Quantum bond vibrations in a C₂₈H₁₆ skeleton with seven six-membered rings

In a Su–Schrieffer–Heeger model without Coulomb terms, 28 π electrons in all, each of spin ½, move on 28 carbon atoms, bonded along 1–2–3–4–5–6–7–8–9–10–11–12–13–14–15–16–17–18–1, 4–17, 5–14, 6–11, 9–24–25–26–27–28–23–24, 10–21–22–23, 12–19–20–21. The one-electron matrix h has −t on each of the 34 bonds, and each t is the coordinate of its own untruncated oscillator, with the potential (t − 1)²/κ and the quantum ω. In units of an unstrained bond's hopping, κ = 0.5 and ω = 0.1. Enclose the ground energy E, counted from the free oscillators' zero-point energy.

Bounds are rounded outwards (lower ones down, upper ones up), and both terms of a bond's energy are rounded so as to lower it. The tables' gaps come from the printed numbers.

At t = 1, det(x + h) = (x − 1)²(x + 1)²(x²⁴ − 32x²² + 444x²⁰ − 3519x¹⁸ + 17665x¹⁶ − 58839x¹⁴ + 132364x¹² − 200618x¹⁰ + 200489x⁸ − 126238x⁶ + 46113x⁴ − 8379x² + 529). The occupied Hückel levels are −2.620, −2.391, −2.127, −1.829, −1.798, −1.522, −1.425, −1.238, −1.134, −1.000, −1.000, −0.815, −0.600, −0.352, which before rounding give −39.704. A Lewis structure that doubles 1–18, 2–3, 4–17, 5–14, 6–11, 7–8, 9–10, 12–13, 15–16, 19–20, 21–22, 23–28, 24–25, 26–27, at t = 1.5, gives E ≤ −14·2.5 = −35.

At any geometry the electrons' energy is at least −tr|X|, with X = h − μ, and tr|X| ≤ tr(A + XA⁻¹X)/2 for every matrix A > 0. That is quadratic in the t's, so H lies above a set of softened harmonic oscillators. For μ = 0 and a diagonal A, each atom adds −A/2. A bond gains −ct², with c the mean of 1/A on its two atoms, and its ground energy is −c/(1 − κc) + (ω/2)(√(1 − κc) − 1).
A = 2.1, as in McClelland's bound, gives E ≥ −28·1.05 − 34(0.625 + 0.0064) = −50.8676. Better, take A = 1.9 on the 16 atoms with two bonds and 2.3 on the twelve atoms with three bonds:
nine bonds of type 2–2: c = 10/19, 1 − κc = 14/19, energy −0.7143 − 0.0071
14 bonds of type 2–3: c = 210/437, 1 − κc = 332/437, energy −0.6326 − 0.0065
eleven bonds of type 3–3: c = 10/23, 1 − κc = 18/23, energy −0.5556 − 0.0058
So E ≥ −(16·1.9 + 12·2.3)/2 − 9·0.7214 − 14·0.6391 − 11·0.5614 = −50.6154.

From above, relaxing the bonds to t = 1 + κp, with p the bond order, moves the levels to −3.34, −3.06, −2.75, −2.37, −2.35, −1.99, −1.83, −1.60, −1.48, −1.35, −1.26, −1.09, −0.82, −0.52, at an elastic cost of 5.964. From the unrounded levels, that determinant gives E ≤ −45.649, and mixing in states with one phonon and one electron–hole pair gives E ≤ −45.732 (70 ms). The unrounded levels' HOMO–LUMO gap goes from 0.705 to 1.030. The tables give upper minus lower bound relative to the upper bound's gain over Hückel, here 6.028. The choice A = |X|, with μ at the Fermi level, makes the inequality exact at one geometry. At the relaxed one its diagonal is 1.77, 1.76, 1.72, 2.03, 1.95, 2.01, 1.71, 1.72, 2.00, 2.00, 2.00, 2.04, 1.61, 2.05, 1.71, 1.71, 2.04, 1.71, 1.70, 1.70, 2.04, 1.60, 2.07, 2.00, 1.72, 1.75, 1.77, 1.70. The first two rows are worked above, and each later bound is a separate certificate with a full matrix A.
A | E ≥ | gap
a number | −50.8676 | 85%
by number of bonds | −50.6154 | 81%
|X| with every t ≈ 1.29 | −46.060 | 5.4%
|X| at the relaxed geometry | −45.975 | 4.0%
optimized (20 ms) | −45.972 | 4.0%

At the relaxed geometry the comparison potential touches the true one and is convex, so for classical nuclei that geometry is the global minimum (to 10⁻⁶ in energy). The optimized A leaves frequencies of 0.72 to 0.89 times ω. Against the determinant it loses 0.323, 1.0% of that in the potential's minimum and 99.0% in zero-point energy, while the phonon admixture gains 0.083. Uncertified:
bonds | Hückel p | relaxed t | mean t in the lower bound
1–2 | 0.62 | 1.30 | 1.30
1–18, 2–3, 25–26 | 0.71 | 1.36 | 1.36
3–4, 24–25 | 0.58 | 1.29 | 1.29
4–5 | 0.49 | 1.23 | 1.24
4–17 | 0.53 | 1.28 | 1.27
5–6 | 0.51 | 1.25 | 1.25
5–14 | 0.55 | 1.28 | 1.28
6–7 | 0.54 | 1.26 | 1.26
6–11 | 0.54 | 1.28 | 1.28
7–8 | 0.74 | 1.38 | 1.37
8–9 | 0.55 | 1.27 | 1.27
9–10 | 0.55 | 1.29 | 1.28
9–24, 10–21 | 0.48 | 1.24 | 1.24
10–11 | 0.54 | 1.27 | 1.27
11–12 | 0.49 | 1.25 | 1.24
12–13 | 0.64 | 1.33 | 1.32
12–19, 20–21 | 0.49 | 1.22 | 1.23
13–14 | 0.57 | 1.28 | 1.28
14–15, 16–17 | 0.51 | 1.24 | 1.24
15–16 | 0.77 | 1.40 | 1.39
17–18 | 0.57 | 1.29 | 1.28
19–20 | 0.79 | 1.41 | 1.40
21–22 | 0.65 | 1.34 | 1.33
22–23, 23–28 | 0.56 | 1.27 | 1.27
23–24 | 0.52 | 1.27 | 1.26
26–27 | 0.61 | 1.30 | 1.30
27–28 | 0.72 | 1.37 | 1.36

one change | range of relaxed t | E ≥, relaxed A | E ≥, optimized A | E ≤ | gap
ω = 0.03 | as above | −45.747 | −45.747 | −45.675 | 1.2%
ω = 0.3 | as above | −46.626 | −46.597 | −45.873 | 12%
ω = 0.5 | as above | −47.277 | −47.203 | −45.991 | 19%
ω = 1 | as above | −48.903 | −48.645 | −46.223 | 37%
κ = 0.1 | 1.05 to 1.08 | −40.966 | −40.965 | −40.911 | 4.5%
κ = 0.2 | 1.09 to 1.16 | −42.222 | −42.222 | −42.116 | 4.4%
κ = 0.3 | 1.14 to 1.24 | −43.476 | −43.474 | −43.322 | 4.2%
κ = 1.2 | 1.47 to 2.04 | −54.685 | −54.675 | −54.188 | 3.4%
κ = 1.5 | 1.54 to 2.32 | −58.416 | −58.403 | −57.830 | 3.2%